20 spin-polarized electrons in a three-dimensional parabolic dot

N = 20 spin-polarized electrons have H = Σ½(pᵢ² + rᵢ²) + ΣV(rᵢⱼ) on ℝ³, in oscillator units, with V = 4/r for each of 190 pair distances r. This is Hooke's atom with ω = 1/16 in atomic units. E is the ground-state energy.

Bounds are rounded outwards (lower ones down, upper ones up). Gaps come from the printed numbers.

Filling shells gives 1 × 1.5 + 3 × 2.5 + 6 × 3.5 + 10 × 4.5 = 75 for V = 0, of which 73.5 is internal. Keeping fractions x of the internal kinetic energy and y of the trap leaves 73.5√(xy).

Tangent: convexity in r² gives 1/r ≥ 3/(2 × 4.55) − r²/(2 × 4.55³). Over 190 pairs that uses 20 × 4/4.55³ = 0.84929 of the trap, so E ≥ 1.5 + 73.5√0.15071 + 1140/4.55, at least 280.58.

Pairs: give them 0.5 of the kinetic energy and 0.93 of the trap, as 1p²/20 + 0.93r²/40 + 4/r each. Its levels are certified to be at least 1.4239 in odd states. So E ≥ 1.5 + 73.5√(0.5 × 0.07) + 190 × 1.4239 ≥ 285.79. Giving them everything, as Hall and Post do, yields 284.80.

Onsager: centre a countercharge 20 on the centre of mass, ρ = 0, filling a ball of radius 4.5. Its potential is at least 30(1 − ρ²/60.75)/4.5, and its self-energy is 240/4.5. Spreading each electron in a ball of radius 4.5/∛20 costs at most 0.9∛20/4.5. As field energy is positive, ΣV + 0.877915 × ½Σρᵢ² ≥ 4 × (80.0000 − 10.8577) up to rounding, so E ≥ 1.5 + 73.5√0.122085 + 276.5692, at least 303.75.

From above, take the closed-shell determinant at internal frequency Ω. By relative quanta q, with 1/r in units of √(Ω/2π):
q | pairs | ⟨1/r⟩ | product
1 | 345/4 | 4/3 | 115.000
3 | 155/2 | 1 | 77.500
5 | 105/4 | 5/6 | 21.875
The sum is 214.375, so the energy is 1.5 + 36.75(Ω + 1/Ω) + 342.093√Ω, and Ω = 0.33 gives E ≤ 321.51.

Relative to the shift 321.51 − 75, the gaps are 17% for the tangent, 14% for pairs and 7.2% for Onsager, so 303.75 ≤ E ≤ 321.51.

For other N:
N | free | tangent point | tangent bound | radius | Onsager | Ω | upper
10 | 30 | 3.7 | 87.54 | 3.7 | 90.90 | 0.42 | 98.30
19 | 70.5 | 4.45 | 257.65 | 4.45 | 278.12 | 0.34 | 294.96
21 | 80.5 | 4.6 | 304.65 | 4.55 | 330.57 | 0.33 | 349.68
40 | 190 | 5.6 | 893.42 | 5.6 | 998.33 | 0.27 | 1040.60